He⁺ in a hard sphere with an electric field and a magnetic field

In atomic units and without spin, H = ½(p + A)² − 2/r + 10z, with A = 4(−y, x, 0), in the continuum ball r < 1, with ψ = 0 at its wall. Enclose E, the lowest level with L_z = −2. Levels are counted within that sector.

Bounds are rounded outwards (lower ones and floors down, upper ones up). Gaps come from the printed numbers.

Split off U = 10z + 8(x² + y²), which is at least −10 in the ball. The rest, including 4L_z, separates, and local energies bound its first levels:
level | orbital | at least | with U = −10
1 | 3d | 5.31 | −4.69
2 | 4f | 13.36 | 3.36
3 | 5g | 22.58 | 12.58
4 | 4d | 29.25 | 19.25

Try f = r²(1 − r)Y(2, −2), where Y(ℓ, m) are normalized spherical harmonics with Condon–Shortley signs.
  zY(2, −2) = r[(√7/7)Y(3, −2)], and ⟨r⟩ = 7/10.
  (x² + y²)Y(2, −2) = r²[(6/7)Y(2, −2) − (2√3/21)Y(4, −2)], and ⟨r²⟩ = 28/55.
With ⟨½p²⟩ = 18 and ⟨1/r⟩ = 3/2, E ≤ 18 − 3 − 8 + 192/55 ≤ 10.50, and the variance is 166.9. Temple's bound E ≥ ⟨H⟩ − variance/(ρ − ⟨H⟩) needs a floor ρ under level 2 but above ⟨H⟩, and 3.36 is too low.

To raise it, replace U by sU − 10(1 − s), so that every level rises with s. A floor ρ for one level then stays valid at larger s. There, each negative root of (H − ρ)v = μ(H − ρ)²v in a basis gives a floor ρ + 1/μ for one of the levels below (Lehmann). With 105 polynomials, and each s chosen beforehand from their Ritz values:
s | floor used | new floors, from level 1 | seconds, given the matrices
0.5 | 19.25 for level 4 | 1.55, 9.56, 18.79 | 0.004
1 | 18.79 for level 3 | 7.35, 15.60 | 0.004
With ρ = 15.60 as the floor for level 2, the single function f gives E ≥ 10.491 − 166.9/5.109 ≥ −23. Four orthogonal functions, each normalized, do better:
function | row of H | row of H² | coefficient
r²(1 − r)Y(2, −2) | 10.491, 8.501, 2.697, 0 | 276.940, 814.902, 88.398, 61.775 | 100
r²(1 − r)(r − 7/10)Y(2, −2) | 8.501, 39.618, 0.976, 2.344 | 814.902, 3377.381, 112.521, 272.874 | −24
r³(1 − r)Y(3, −2) | 2.697, 0.976, 19.827, 12.885 | 88.398, 112.521, 823.110, 2010.615 | −11
r³(1 − r)(r − 3/4)Y(3, −2) | 0, 2.344, 12.885, 58.583 | 61.775, 272.874, 2010.615, 7679.992 | 3
That mixture has ⟨H⟩ ≈ 83245.464/10706 ≈ 7.776, ⟨H²⟩ ≈ 701964.136/10706 ≈ 65.567 and variance 5.10, so 7.12 ≤ E ≤ 7.78.

Lehmann's lower bound is Temple's for the best mixture. Here it and Ritz's upper bound use polynomials in r, x, y and z that vanish at the wall, and Δ ≈ 8.25 is the distance to level 2.
degree | functions | Lehmann from 15.60 | Ritz | gap/Δ | seconds, given the matrices
3 | 1 | −23 | 11 | 4.1 | 0.003
4 | 3 | 7.08 | 7.74 | 0.080 | 0.003
5 | 6 | 7.20 | 7.42 | 0.027 | 0.003
6 | 10 | 7.344 | 7.359 | 0.0018 | 0.003
7 | 15 | 7.3528 | 7.3540 | 1.5e-4 | 0.003
9 | 28 | 7.353577 | 7.353600 | 2.8e-6 | 0.003
11 | 45 | 7.353598325 | 7.353598392 | 8.1e-9 | 0.004
The first floor, 3.36, is below E itself.

The best function has ⟨z⟩ ≈ −0.156 (f has 0) and ⟨x² + y²⟩ ≈ 0.338 (f has 0.436), and its largest weights are 0.9009 on Y(2, −2), 0.0912 on Y(3, −2), 0.0075 on Y(4, −2), 3.8e-4 on Y(5, −2) and 1.5e-5 on Y(6, −2) (uncertified).

Scaling the applied fields:
factor | steps in s | level 2's floor before | after | lower | upper
0.1 | 1 | 19.56 | 20.59 | 12.5317 | 12.5318
0.3 | 1 | 15.96 | 19.17 | 11.1044 | 11.1045
0.7 | 1 | 8.76 | 16.87 | 8.7427 | 8.7428
1 | 2 | 3.36 | 15.60 | 7.3535 | 7.3536
1.3 | 3 | −2.04 | 14.69 | 6.2251 | 6.2252